How much charge puts AlHe¹⁴⁺'s 1sσ level at −112.5?

An electron in ℝ³ has H = −½Δ − λ(13/r_A + 2/r_B) in atomic units, with A and B fixed 0.2 apart. 1sσ is the lowest level with axial angular momentum 0. We enclose the coupling λ at which its energy is −112.5.

Bounds are rounded outwards (lower ones down, upper ones up), and the denominator ⟨P·WP⟩ is rounded down. Gaps come from the printed bounds.

Put ξ = (r_A+r_B)/0.2, η = (r_B−r_A)/0.2 and ψ = e^(−1.5ξ)P(ξ,η). Times 2r_Ar_B, the equation becomes LP = λWP, with W = 3ξ + 2.2η ≥ 0.8 and
LP = −(ξ²−1)(P_ξξ − 3P_ξ) − 2ξ(P_ξ − 1.5P) − (1−η²)(P_ηη − 2.25P) + 2ηP_η.
L is symmetric for the weight e^(−3ξ), under which ξ and η are independent, with ⟨ξ⟩ = 4/3, ⟨ξ²⟩ = 17/9, ⟨η²⟩ = 1/3, ⟨η⁴⟩ = 1/5, ⟨η⁶⟩ = 1/7, ⟨η⁸⟩ = 1/9 and ⟨η¹⁰⟩ = 1/11.

λ is the lowest eigenvalue of this problem, and Temple's bound needs a floor ρ under the second. The values of 1/λ are the eigenvalues of the attraction relative to −½Δ + 112.5. For one charge Z they are (1/15)Z times 1 (once), 1/2, 1/3, …, from hydrogen's levels at m = 0. By Weyl's inequality, the sum's second is at most A's second plus B's first. So 1/λ₂ ≤ (13/15)(1/2) + (2/15)(1), and ρ = 30/17 will do. Adding the two top ones already gives λ ≥ 1.

L acts as
L(1) = 2.25 + 3ξ − 2.25η²,
L(η) = 4.25η + 3ξη − 2.25η³,
L(η²) = −2 + 8.25η² + 3ξη² − 2.25η⁴,
L(η³) = −6η + 14.25η³ + 3ξη³ − 2.25η⁵,
so P = 3 + 4η + 3η² + η³ has LP = 0.75 + 9ξ + 11η + 12ξη + 18η² + 9ξη² + 5.25η³ + 3ξη³ − 6.75η⁴ − 2.25η⁵ and WP = 9ξ + 6.6η + 12ξη + 8.8η² + 9ξη² + 6.6η³ + 3ξη³ + 2.2η⁴.
Then ⟨P·LP⟩/⟨P·WP⟩ ≈ 140.643/128.190, the mean, is between 1.0971 and 1.0972, so λ ≤ 1.0972. The residual f = LP − 1.1WP is
0.75 − 0.9ξ + 3.74η − 1.2ξη + 8.32η² − 0.9ξη² − 2.01η³ − 0.3ξη³ − 9.17η⁴ − 2.25η⁵.
Averaged over η, f² is about 4.654 − 5.510ξ + 2.149ξ², and its exact coefficients give ⟨f²⟩ ≤ 1.37. The variance is at most ⟨f²/W⟩/⟨P·WP⟩, and W ≥ 0.8 puts that under 1.37/(0.8×128.190) ≤ 0.0134. Temple's bound, mean − variance/(ρ − mean), is λ ≥ 1.0971 − 0.0134/(30/17 − 1.0972) ≥ 1.077.

Goerisch's device recovers what W ≥ 0.8 wastes: for any polynomial w, ⟨f²/W⟩ ≤ 2⟨fw⟩ − ⟨Ww²⟩ + ⟨(f−Ww)²⟩/0.8. From 1.72 at w = 0, the best w of degrees (0,1) in ξ and η gives 1.65 (λ ≥ 1.0778), (1,2) gives 1.21 (λ ≥ 1.0829), (1,4) gives 0.292 (λ ≥ 1.0936), (2,6) gives 0.268 (λ ≥ 1.0939) and (4,8) gives 0.265 (λ ≥ 1.0940).

At w = 0, dropping any term but the 3 from 3 + 4η + 3η² + η³ leaves only λ ≤ 1.29 without 4η, [0.25, 1.17] without 3η² and [0.97, 1.11] without η³.

Lehmann's method maximizes Temple's bound over all P of given degrees in ξ and η, still with ρ = 30/17. The small w has the same degrees as P, and the large w, which the gap refers to, one more in ξ and two more in η. Each row raises whichever degree turns out to help more.
degrees | λ ≥ (small w) | λ ≥ (large w) | λ ≤ | gap/λ | time
(0,0) | none | 0.687 | 1.375 | 63% | 1 ms
(0,1) | 0.776 | 1.032 | 1.147 | 10% | 3 ms
(0,2) | 1.052 | 1.083 | 1.102 | 1.7% | 4 ms
(0,3) | 1.0883 | 1.0941 | 1.0966 | 0.23% | 6 ms
(0,4) | 1.09301 | 1.09567 | 1.09636 | 0.063% | 8 ms
(1,4) | 1.09576 | 1.09601 | 1.09614 | 0.012% | 20 ms
(1,5) | 1.095973 | 1.096093 | 1.096129 | 0.0033% | 30 ms
(2,5) | 1.0961042 | 1.0961182 | 1.0961240 | 0.00053% | 70 ms
(3,5) | 1.0961153 | 1.0961207 | 1.0961237 | 0.00027% | 0.1 s

By scaling, charges 13 and 2 at the distance 0.2λ have the energy (−112.5)/λ². By the virial theorem, distance times energy falls as they part, so AlHe¹⁴⁺ at 0.2 has 1sσ above (−112.5)/1.09612 ≥ −102.7.